Seven protons in the 0g9/2 shell with an attraction in J = 4 pairs alone: bounds on the lowest I = 9/2 level

Seven protons occupy one j = 9/2 orbit, a finite basis of 10 states. In MeV,
H = −n₄,
where n_J counts the pairs of angular momentum J = 0, 2, …, 8. The lowest level thus has as many J = 4 pairs as its quantum numbers permit. Bound E, the lowest of the two levels with total spin I = 9/2.

After allowing for any numerical error, bounds are rounded outwards (lower ones down, upper ones up). Gaps and percentages come from the printed numbers.

⟨H⟩ depends only on the mean n_J ≥ 0, so minimizing it under any conditions that every state obeys bounds E from below. There are 7·6/2 = 21 pairs, so E ≥ 21·(−1) = −21. Written as a sum over pairs, I² fixes X = 6 n₂ + 20 n₄ + 42 n₆ + 72 n₈ at I(I + 1) + 7·5·j(j + 1) = 99/4 + 3465/4 = 891. These sum rules give −11.95, at n₄ = 621/52 and n₈ = 471/52.

The square of the rank-k multipole operator (k = 2, …, 9) can't be negative. Recoupled into pairs, it is G_k = 7 + 2 Σ R_k(J) n_J ≥ 0, with R_k(J) = −10{9/2 9/2 J; 9/2 9/2 k} (a 6j symbol). The three holes form pairs too. In a channel of w = 2J + 1 states, reordering the operators counts h_J = n_J + w(1 − 2·7/10) ≥ 0 of them, so n₀ ≥ 2/5, n₂ ≥ 2, n₄ ≥ 18/5, n₆ ≥ 26/5 and n₈ ≥ 34/5. With v particles unpaired (the seniority), the quasi-spin Casimir gives n₀ = (7 − v)(5 − v)/20. The levels divide into 1 with v = 1 and 1 with v = 3, so n₀ ≤ 6/5.

Of these 14 inequalities the minimum violates five. Each step imposes the violated one that raises the bound most. Only the closest runners-up are named, and bounds come from the unrounded minima.
1. G₄ = 7 + (2574 n₀ + 39 n₂ − 1051 n₄ + 984 n₆ − 1116 n₈)/1287 is −10.6 there. Imposing G₄ ≥ 0 gives E ≥ −8.13, at n₄ ≈ 8.12, n₆ ≈ 6.62 and n₈ ≈ 6.26. In its place, n₆ ≥ 26/5 would give −8.95, n₂ ≥ 2 would give −9.41 and G₈ (which was −3.4) would give −10.47.
2. Imposing n₂ ≥ 2 gives E ≥ −6.19, at n₂ = 2, n₄ ≈ 6.19, n₆ ≈ 5.58 and n₈ = 7.236. In its place, G₇ (which was −1.3) would give −7.43, n₈ ≥ 34/5 would give −7.95 and G₈ (which was −1.2) would give −7.95.
3. Imposing n₀ ≥ 2/5 gives E ≥ −6.04, at n₀ = 2/5, n₂ = 2, n₄ ≈ 6.03, n₆ ≈ 4.88 and n₈ ≈ 7.69. In its place, G₈ (which was −0.11) would give −6.17.
4. Imposing n₆ ≥ 26/5 gives E ≥ −5.85, at n₀ = 2/5, n₂ = 2, n₄ = 117/20, n₆ = 26/5 and n₈ = 151/20.
Now all 14 hold, and G₄ is no longer tight. The linear program's multipliers give a certificate, in which no term after the first is negative in this sector. Using Σ n_J = 21,
H = −117/20 + (33/26) h₂ + (18/13) h₀ + (15/26) h₆ + (1/52) (X − 891) ≥ −117/20.
Leaving out one group at a time, the linear program falls to −7.18 without the hole pairs, and can spare seniority, the even-rank G_k or the odd-rank G_k.

Trial states in this sector bound E from above. The one of seniority 1, with n_J ≈ 1.20, 2.25, 4.05, 5.85, 7.65, gives E ≤ −4.04. One of greatest G₂, with n_J ≈ 1.15, 2.17, 4.46, 5.43, 7.78, gives E ≤ −4.46. The best I = 9/2 vector in 7 determinants (6 ms), with n_J ≈ 0.61, 2.00, 5.33, 5.59, 7.46, gives E ≤ −5.33. The best vector's excess of 0.52 MeV over −5.85 comes from the certificate's terms (multiplier times value in the unrounded state), led by (18/13)·0.207 for h₀ (55%) and (15/26)·0.394 for h₆ (44%). The other 1% is rounding and smaller terms.

For O of the form a†a†a† (T1) or a†a†a (T2), the three-body terms of O†O + OO† ≥ 0 cancel, which leaves 22 matrix conditions on the n_J, of size ≤ 5. Step 4 violates four, above all T2 at rank 9/2. With all 22, a minimum (uncertified) has n_J ≈ 0.50, 2.00, 5.71, 5.20, 7.59.
conditions | E ≥ | gap | time
sum rules | −11.95 | 586% | <1 ms
linear program | −5.85 | 46% | 1 ms
+ T1 | −5.85 | 46% | 20 ms
+ T2 | −5.72 | 35% | 40 ms
Gaps to the upper bound are shares of the 1.13 MeV of binding below −4.20, the mean energy of all states. So −5.72 ≤ E ≤ −5.33 MeV, with the lower bound from the T2 row, whose own certificate isn't printed.

Nearby spins have these numbers of levels, two lower bounds and upper bound.
I | levels | linear program | + T1, T2 | E ≤
3/2 | 1 | −6.26 | −5.82 | −5.78
5/2 | 1 | −6.16 | −5.83 | −4.19
7/2 | 1 | −6.03 | −5.77 | −4.01
9/2 | 2 | −5.85 | −5.72 | −5.33
11/2 | 1 | −5.64 | −5.47 | −4.78
13/2 | 1 | −5.39 | −5.26 | −3.78
15/2 | 1 | −5.10 | −5.01 | −3.99
17/2 | 1 | −4.78 | −4.61 | −4.47
The ground state lies at or below −5.78. Run on all 9 possible spins, listed or not, the linear program leaves I ≤ 9/2 for it, the least bound among the rest being −5.64 at I = 11/2. Adding T1 and T2 leaves I = 3/2 or 5/2, the least bound among the rest being −5.77 at I = 7/2.